Counting the levels of the smeared Cornell potential for strangeonium

In the continuum in three dimensions, H = −2∇² + V(r), in GeV and GeV⁻¹, for two quarks of mass 0.5, with V(r) = −0.6 erf(0.5r)/r + 0.18r. For E = 3.2, 2.6 and 2, limit the number N(ℓ) of levels below E with angular momentum ℓ, and the total Σ(2ℓ + 1)N(ℓ).

Limits and their constants are rounded outwards to the digits shown (lower ones down, upper ones up), before being turned into whole counts. The tables' limits and the percentages come from the printed numbers.

In t = ln r, N(ℓ) counts the levels of −d²/dt² − q below −λ², where λ = ℓ + ½ and q = r²(E − V)/2. At E = 3.2, q = 1.6r² − 0.09r³ + 0.3r erf(0.5r), which peaks at r ≈ 12 and vanishes at 18.0. As q ≤ 78.49 ≤ 9.5², only ℓ ≤ 8 can count (Hardy). Each nodal interval needs its own share of ∫q₊^p dt, where q₊ = max(q, 0) (Bargmann for p = 1, otherwise Glaser–Martin–Grosse–Thirring):
∫q₊ dt ≈ 89.303, times 1/2, gives N ≤ 44.66/λ
∫q₊² dt ≈ 4724.2, times 3/16, gives N ≤ 885.8/λ³
∫q₊⁴ dt ≈ 2.0066×10⁷, times 945/8192, gives N ≤ 2315000/λ⁷
Solvable wells in t, with y ∝ r^b, give both limits. Morse's c + A(2y − y²) has ⌈(√A − √(λ² − c))/|b| − ½⌉ levels. A negative count means none. Interval arithmetic proves:
(a) Aimed at ℓ = 0, y = (r/12)² allows q ≥ 78(2y − y²), so N ≥ ⌈3.915 − λ/2⌉.
(b) Aimed at ℓ = 0, y = (r/12)^(3/2) allows q ≤ 80(2y − y²), so N ≤ ⌈5.463 − 2λ/3⌉.
The table has the three integral limits that depend on λ, which are to be rounded down, and the lettered ones, which are to be rounded up. Then come the range that all the limits prove, and the true N from a validated node count.
ℓ | p=1 | p=2 | p=4 | (a) | (b) | proved | N
0 | 89.4 | 7090 | 297000000 | 3.66 | 5.13 | 4–6 | 5
1 | 29.8 | 263 | 136000 | 3.16 | 4.47 | 4–5 | 4
2 | 17.9 | 56.7 | 3800 | 2.66 | 3.80 | 3–4 | 4
3 | 12.8 | 20.7 | 360 | 2.16 | 3.13 | 3–4 | 3
4 | 9.93 | 9.73 | 61.96 | 1.66 | 2.47 | 2–3 | 3
5 | 8.12 | 5.33 | 15.3 | 1.16 | 1.80 | 2 | 2
6 | 6.88 | 3.23 | 4.73 | 0.66 | 1.13 | 1–2 | 1
7 | 5.96 | 2.10 | 1.74 | 0.16 | 0.47 | 1 | 1
8 | 5.26 | 1.45 | 0.73 | −0.34 | −0.20 | 0 | 0
The total, 135, is bracketed by 4 + 12 + 15 + 21 + 18 + 22 + 13 + 15 = 120 and 6 + 15 + 20 + 28 + 27 + 22 + 26 + 15 = 159. For ℓ ≤ 8, Bargmann alone allows 752, and all the integrals 535. Numerically, as λ rises from ½, N drops at λ ≈ 0.863, 2.715, 4.504, 6.262 and 7.999. These have Σλ ≈ 22.343 and Σλ³ ≈ 869.38, which are 50% and 98% of their Lieb–Thirring limits, 44.66 and 885.8.

At E = 2.6, q = 1.3r² − 0.09r³ + 0.3r erf(0.5r), which peaks at r ≈ 9.7 and vanishes at 14.7. As q ≤ 43.09 ≤ 7.5², only ℓ ≤ 6 can count. The integrals are about 49.235, 1430.4 and 1830800, so N ≤ 24.62/λ, 268.2/λ³ and 211200/λ⁷.
(a) Aimed at ℓ = 0, y = (r/9.7)² allows q ≥ 43(2y − y²), so N ≥ ⌈2.778 − λ/2⌉.
(b) Aimed at ℓ = 0, y = (r/9.7)^(3/2) allows q ≤ 44(2y − y²), so N ≤ ⌈3.923 − 2λ/3⌉.
ℓ | p=1 | p=2 | p=4 | (a) | (b) | proved | N
0 | 49.3 | 2150 | 27100000 | 2.52 | 3.59 | 3–4 | 3
1 | 16.5 | 79.5 | 12400 | 2.02 | 2.93 | 3 | 3
2 | 9.85 | 17.2 | 347 | 1.52 | 2.26 | 2–3 | 2
3 | 7.04 | 6.26 | 32.9 | 1.02 | 1.59 | 2 | 2
4 | 5.48 | 2.95 | 5.66 | 0.52 | 0.93 | 1 | 1
5 | 4.48 | 1.62 | 1.39 | 0.02 | 0.26 | 1 | 1
6 | 3.79 | 0.98 | 0.44 | −0.48 | −0.41 | 0 | 0
The total, 56, is bracketed by 3 + 9 + 10 + 14 + 9 + 11 = 56 and 4 + 9 + 15 + 14 + 9 + 11 = 62.

At E = 2, q = r² − 0.09r³ + 0.3r erf(0.5r), which peaks at r ≈ 7.6 and vanishes at 11.4. As q ≤ 20.54 ≤ 5.5², only ℓ ≤ 4 can count. The integrals are about 23.615, 327.38 and 95182, so N ≤ 11.81/λ, 61.39/λ³ and 10980/λ⁷.
(a) Aimed at ℓ = 0, y = (r/7.6)² allows q ≥ 20(2y − y²), so N ≥ ⌈1.736 − λ/2⌉.
(b) Aimed at ℓ = 0, y = (r/7.6)^(3/2) allows q ≤ 21(2y − y²), so N ≤ ⌈2.556 − 2λ/3⌉.
ℓ | p=1 | p=2 | p=4 | (a) | (b) | proved | N
0 | 23.7 | 492 | 1410000 | 1.48 | 2.23 | 2–3 | 2
1 | 7.88 | 18.2 | 643 | 0.98 | 1.56 | 1–2 | 2
2 | 4.73 | 3.93 | 17.99 | 0.48 | 0.89 | 1 | 1
3 | 3.38 | 1.44 | 1.71 | −0.02 | 0.23 | 0–1 | 1
4 | 2.63 | 0.68 | 0.30 | −0.52 | −0.44 | 0 | 0
The total, 20, is bracketed by 2 + 3 + 5 = 10 and 3 + 6 + 5 + 7 = 21.